Relaxation rate of a birth–death process with saturable gain

A count n = 0, 1, 2, … rises by one at rate b(n) = 3(n + 1)/(n + 6) (saturable gain) and falls by one at rate d(n) = n + 6 min(n, 1) (decay + service). Bound the generator's gap Δ, with no cut-off on n.

Bounds are rounded outwards (lower ones down, upper ones up), and the constant B in Hardy's inequality is rounded up. Percentages come from the printed bounds.

For any observable f, the differences f(n+1) − f(n) decay under a tridiagonal matrix whose row n is −d(n), a(n) = b(n) + d(n+1), −b(n+1). Constants drop out, so its lowest level is Δ. A positive trial vector with successive ratios v(n) gives Chen's Barta-type bound Δ ≥ inf κ(n), κ = a(n) − d(n)/v(n−1) − b(n+1)v(n).
With v = 1, κ = (n² + 13n + 27)/[(n + 6)(n + 7)] for n ≥ 1, and runs 93/14, 41/56, 19/24, 5/6, 19/22, 39/44, …. Its least value is at n = 1, so Δ ≥ 41/56.
With v = 5/2, κ = (6n³ + 79n² + 490n + 1242)/[10(n + 6)(n + 7)] for n ≥ 1, and runs 75/14, 3.24, 3.59, 239/60, 97/22, 4.86, …. Its least value is at n = 1, so Δ ≥ 3.24.

From π(n+1)/π(n) = b(n)/d(n+1), the equilibrium π runs 0.926, 0.066, 0.0071, …, with median 0. Hardy's inequality gives Δ ≥ 1/(4B), where B is the largest product of a tail's probability and the resistance Σ1/(πb) between it and the median. From the unrounded π, the largest is 0.00811 × 19.8 for n ≥ 2. So Δ ≥ 1/(4 × 0.161) ≥ 1.55.

To force κ ≥ x, take p(n) = b(n+1)v(n) from the pivots p(n) = a(n) − x − b(n)d(n)/p(n−1):
n | b | d | a | p at x = 4.2, rounded down | at 4.3, up
0 | 0.5 | 0 | 7.5 | 3.3 | 3.2
1 | 6/7 | 7 | 62/7 | 2.83 | 2.69
2 | 1.125 | 8 | 10.125 | 2.74 | 2.48
3 | 4/3 | 9 | 34/3 | 2.75 | 2.2
4 | 1.5 | 10 | 12.5 | 2.84 | 1.39
5 | 18/11 | 11 | 150/11 | 3.09 | −3.61
6 | 1.75 | 12 | 14.75 | – | –
As p(5) ≥ (5/3)b(6), continue with v = 5/3. Then κ(6 + j) − 4.2 ≥ (2j³ + 48j² + 312j + 213)/[5(j + 12)(j + 13)] ≥ 0, so Δ ≥ 4.2. The pivot −3.61 shows that a finite block has a level at or below 4.3, so Δ ≤ 4.3.

The same two tests, with x optimized:
pivots kept | tail v | Δ ≥ | Δ ≤ | width over the best upper bound | seconds
2 | 22/9 | 3.59 | 5.64 | 49% | 0.1
3 | 22/9 | 3.98 | 4.87 | 21% | 0.09
5 | 12/7 | 4.208 | 4.35 | 3.4% | 0.1
7 | 3/2 | 4.21821 | 4.237 | 0.45% | 0.09
9 | 11/8 | 4.21901 | 4.2207 | 0.040% | 0.08
10 | 4/3 | 4.21904 | 4.21947 | 0.010% | 0.09
12 | 9/7 | 4.21904 | 4.21907 | <0.001% | 0.1

So 4.21904 ≤ Δ ≤ 4.21907, a width of under 0.001% of the upper bound. Hardy reaches 37% of that bound, and v = 5/2 reaches 77%. The test function n has ⟨b⟩/Var n ≈ 0.529/0.0978, about 1.28 times that bound (uncertified).